A biaxial molecular magnet of spin 33/2 in a field along its easy axis: bounds from sums of squares

A giant spin has the anisotropy D S_z² + E′(S_x² − S_y²), with D = −1 and E′ = 0.3, so that z is its easy axis and x its hard one. The Zeeman field is (0, 0, 3). On the 34 states of S = 33/2, with [S_x, S_y] = iS_z,
H = 0.3 S_x² − 0.3 S_y² − S_z² − 3 S_z.
Bound the lowest eigenvalue E.

Bounds are rounded outwards (lower ones down, upper ones up). Gaps and percentages come from the printed numbers, unless stated otherwise.

A coherent state along the unit vector n has ⟨S_x²⟩ = 264 n_x² + 8.25, so ⟨H⟩ = 79.2 n_x² − 79.2 n_y² − 264 n_z² − 49.5 n_z − 8.25. At n = (0, 0, 1), E ≤ −321.750. At the unrounded minimum the curvatures of ⟨H⟩/S are 25.40 and 44.60, so harmonic fluctuations would lower its −321.7500 by (√44.60 − √25.40)²/4, to −322.4212 (uncertified). With m the projection on the unrounded best n, the states m = 31/2 and 29/2 lie 35.0 and 68.0 above m = 33/2, and |⟨33/2|H|29/2⟩| ≈ 6.89. Mixing m ≥ 29/2 gives E ≤ −322.4417, m ≥ 25/2 gives E ≤ −322.4617 and m ≥ 17/2 gives E ≤ −322.4623.

Berezin–Lieb. H is an integral over coherent-state projectors, which resolve the identity, of a function found by S_x → 17.5 n_x and S_x² → 17.5·18 n_x² − 8.75. So E is at least that function's minimum on the sphere. The function is 94.5 n_x² − 94.5 n_y² − 315 n_z² − 52.5 n_z + 8.75. Adding 341.145 (n² − 1) and completing squares, E ≥ 8.75 − 341.145 − 26.25²/26.145 ≥ −358.751.

Real squares. Adding 1.088 times the Casimir S_x² + S_y² + S_z² = 288.75 gives H + 314.16 = 1.388 S_x² + 0.788 S_y² + 0.088 S_z² − 3 S_z. Completing each square, E ≥ −314.16 − 1.5²/0.088 ≥ −339.729. Equality would need the sharp values S_x = 0, S_y = 0 and S_z ≈ 17.0, against ΔS_x ΔS_y ≥ |⟨S_z⟩|/2 ≈ 8.5.

Complex squares are positive too, and bring in the commutators:
A = 1.36017 S_x + 1.01683 iS_y, A†A = 1.8500624289 S_x² + 1.0339432489 S_y² − 1.3830616611 S_z,
B = 0.06017 S_z − 0.991585, B†B = 0.0036204289 S_z² − 0.1193273389 S_z + 0.983240812225.
With 1.06017 times the Casimir,
H + 306.1240875 = 1.36017 S_x² + 0.76017 S_y² + 0.06017 S_z² − 3 S_z = A†A/1.36017 + B†B/0.06017 + r S_y² − 0.991585²/0.06017,
where r = 0.76017 − 1.01683²/1.36017 ≈ 1.3×10⁻⁵ > 0. So E ≥ −306.1240875 − 0.991585²/0.06017 ≥ −322.4652.

Diagonalization gives E ≤ −322.462302, which is about 0.712 below the best coherent state's −321.7500. Gaps are shares of that 0.712. The ground state's unrounded moments give ⟨A†A/1.36017⟩ ≈ 1.1×10⁻⁵, ⟨B†B/0.06017⟩ ≈ 0.0027 and ⟨r S_y²⟩ ≈ 0.00014. The harmonic estimate is too high by 5.8%. The best sums of squares of polynomials of degree d in the spin give these bounds, beside the (uncertified) moments of their dual solutions. Each row has its own certificate, which isn't printed, so d = 1 can beat the rounded squares above.
d | operators | E ≥ | gap | ⟨S_x²⟩ | ⟨S_y²⟩ | ⟨S_z²⟩ | ⟨S_z⟩ | time
1 | 4 | −322.464996 | 0.38% | 6.16 | 11.02 | 271.57 | 16.48 | 30 ms
2 | 9 | −322.462303 | 0.00014% | 6.17 | 11.01 | 271.58 | 16.48 | 60 ms
exact | – | −322.462303 | – | 6.17 | 11.01 | 271.58 | 16.48 | –

For other spins, with the linear terms multiplied by S/16.5, the energy, that scale and each method's gap are below. The row S = 33/2 uses the figures above, and the others unrounded ones.
S | E ≤ | scale | Berezin–Lieb | real squares | d = 1 | d = 2
4 | −19.099 | 0.191 | 4999% | 2177% | 472% | 1.4%
8 | −75.992 | 0.356 | 5084% | 2345% | 0.41% | ≤0.01%
33/2 | −322.462 | 0.712 | 5097% | 2425% | 0.38% | 0.00014%
33 | −1288.405 | 1.41 | 5093% | 2459% | 0.23% | ≤0.01%
66 | −5150.793 | 2.79 | 5091% | 2477% | 0.12% | ≤0.01%